Moment bounds for two spin-1 ions joined by a ligand at 105°

The cluster has six orbitals and eight electrons, with model parameters in eV:
- ions A and B: orbitals d₁ and d₂ at ε = −3; U = 3, J = 0.5
- ligand L: orbitals x and y at ε = −6; U = 4, J = 1.2
Each atom has Σ εᵢnᵢ + U Σ nᵢ↑nᵢ↓, plus Kanamori's (U − 5J/2)nᵢnⱼ − 2J Sᵢ·Sⱼ + J(c†ᵢ↑c†ᵢ↓cⱼ↓cⱼ↑ + h.c.) for each pair of its orbitals. The hopping −t Σσ (c†ᵢσ cⱼσ + h.c.) has t = 1.19 for A(d₁)–L(x); t = −1.19 for B(d₁)–L(x); t = 0.91 for A(d₁)–L(y) and B(d₁)–L(y); t = 0.1 for A(d₁)–B(d₁).

E(S) is this finite model's lowest energy with total spin S, measured from −21 eV, the rounded minimum without hopping. Do high-degree operators on single atoms or bilinears between atoms give the better lower bound?

Bounds are rounded outwards (lower ones down, upper ones up). Gaps and percentages come from the printed numbers, and those marked ≤ are rounded up.

Writing n(s) for n electrons with spin s, the interacting atoms have these lowest energies at and near their fillings:
- A and B: 1(1/2) at −3; 2(0) at −3.5; 2(1) at −4.5; 3(1/2) at −2.5
- L: 2(0) at −9.2; 2(1) at −11.6; 3(1/2) at −12; 4(0) at −12

Without hopping, a lowest state has 2(1) on A, 4(0) on L and 2(1) on B, at −4.5 − 12 − 4.5. With it, numerical eigenvectors give E(0) ≤ −1.5984, E(1) ≤ −1.5880 and E(2) ≤ −1.5653. For certified lower bounds we minimize ⟨H⟩ over symmetric moments that make ⟨X†Y⟩ positive semidefinite for X and Y in one list for the whole cluster, in a state annihilated by Σnᵢ − 8, by the total Sᶻ − S and S⁺, and by operators that lead to an impossible sector. The list always has 1, c, c† and the bilinears within each atom.

One route adds the bilinears between atoms, which gives the D, Q and G conditions. The other makes each interacting atom's density matrix positive, and adds the spin-½ parts of its cubic operators c†cc and quintic ones c†c†ccc, with adjoints, in which just one orbital, a hopping one, appears an odd number of times. For example, with A's orbitals numbered in order, the commutator of c₁↑ with that atom's energy is −3c₁↑ + 3n₁↓c₁↑ + 1.5n₂↑c₁↑ + 2n₂↓c₁↑ − 0.5S⁻₂c₁↓ + 0.5c†₁↓c₂↓c₂↑. Spin dressing adds Sᶻc↑ + S⁻c↓, with an ion's spin and another atom's hopping electron.

constraints | moments for each S | seconds | E(0) ≥ | E(1) ≥ | E(2) ≥ | gap/|E(0)|
atomic density matrices | 87, 173, 173 | 0.4 | −2.463 | −2.463 | −1.5833 | 54%
those + cubic | 207, 413, 413 | 3.0 | −1.906 | −1.842 | −1.5654 | 19%
those + cubic + quintic | 487, 973, 973 | 21 | −1.855 | −1.805 | −1.5654 | 16%
DQG | 153, 354, 354 | 1.5 | −1.6034 | −1.5886 | −1.5654 | 0.31%
DQG + atomic density matrices | 163, 371, 371 | 2.9 | −1.6032 | −1.5886 | −1.5654 | 0.30%
both routes | 523, 1091, 1091 | 25 | −1.6026 | −1.5883 | −1.5654 | 0.26%
both + spin dressing | 636, 1343, 1343 | 46 | −1.6009 | −1.5883 | −1.5654 | 0.16%

For the singlet, which hopping takes down to −1.60 eV, the atomic route leaves 51 times the gap that DQG does. The trial states put the triplet 10.4 meV above the singlet, and the table proves at least 10.1 meV. These are some uncertified optimal moments for S = 0, each rounded on its own, where a hop is Σσ (c†c + h.c.).

mean of | first row | with cubic | DQG | last row | trial state, symmetrized
electrons in A(d₁) | 1.000 | 1.107 | 1.197 | 1.198 | 1.201
electrons in A(d₂) | 1.452 | 1.184 | 1.009 | 1.006 | 1.000
electrons in L(x) | 1.377 | 1.616 | 1.692 | 1.696 | 1.698
electrons in L(y) | 1.742 | 1.801 | 1.896 | 1.897 | 1.900
electrons in B(d₁) | 1.000 | 1.107 | 1.197 | 1.198 | 1.201
electrons in B(d₂) | 1.429 | 1.184 | 1.009 | 1.006 | 1.000
spin squared on A | 1.435 | 1.576 | 1.714 | 1.719 | 1.727
spin squared on B | 1.464 | 1.576 | 1.714 | 1.719 | 1.727
hop A(d₁)–L(x) | 1.310 | 0.913 | 0.790 | 0.785 | 0.782
hop A(d₁)–L(y) | 0.567 | 0.528 | 0.338 | 0.340 | 0.334
hop A(d₁)–B(d₁) | 0.755 | 0.386 | 0.488 | 0.476 | 0.479
hop L(x)–B(d₁) | −1.310 | −0.913 | −0.790 | −0.785 | −0.782
spin product of A and B | −1.120 | −1.344 | −1.571 | −1.577 | −1.587

Scaling every hopping changes the comparison as follows, leaving out S = 2 (within 1 meV throughout).

S | factor | E(S) ≤ | with cubic | gap | DQG | gap
0 | 0.25 | −0.13608 | −0.1405 | 3.2% | −0.13620 | 0.088%
0 | 0.5 | −0.49708 | −0.5454 | 9.7% | −0.49760 | 0.10%
0 | 2 | −6.0593 | −6.198 | 2.3% | −6.0818 | 0.37%
0 | 4 | −17.0051 | −17.0500 | 0.26% | −17.0173 | 0.072%
1 | 0.25 | −0.13561 | −0.1397 | 3.0% | −0.13562 | ≤0.01%
1 | 0.5 | −0.49504 | −0.5345 | 8.0% | −0.49508 | ≤0.01%
1 | 2 | −5.3295 | −5.587 | 4.8% | −5.3410 | 0.22%
1 | 4 | −14.0848 | −14.239 | 1.1% | −14.0886 | 0.027%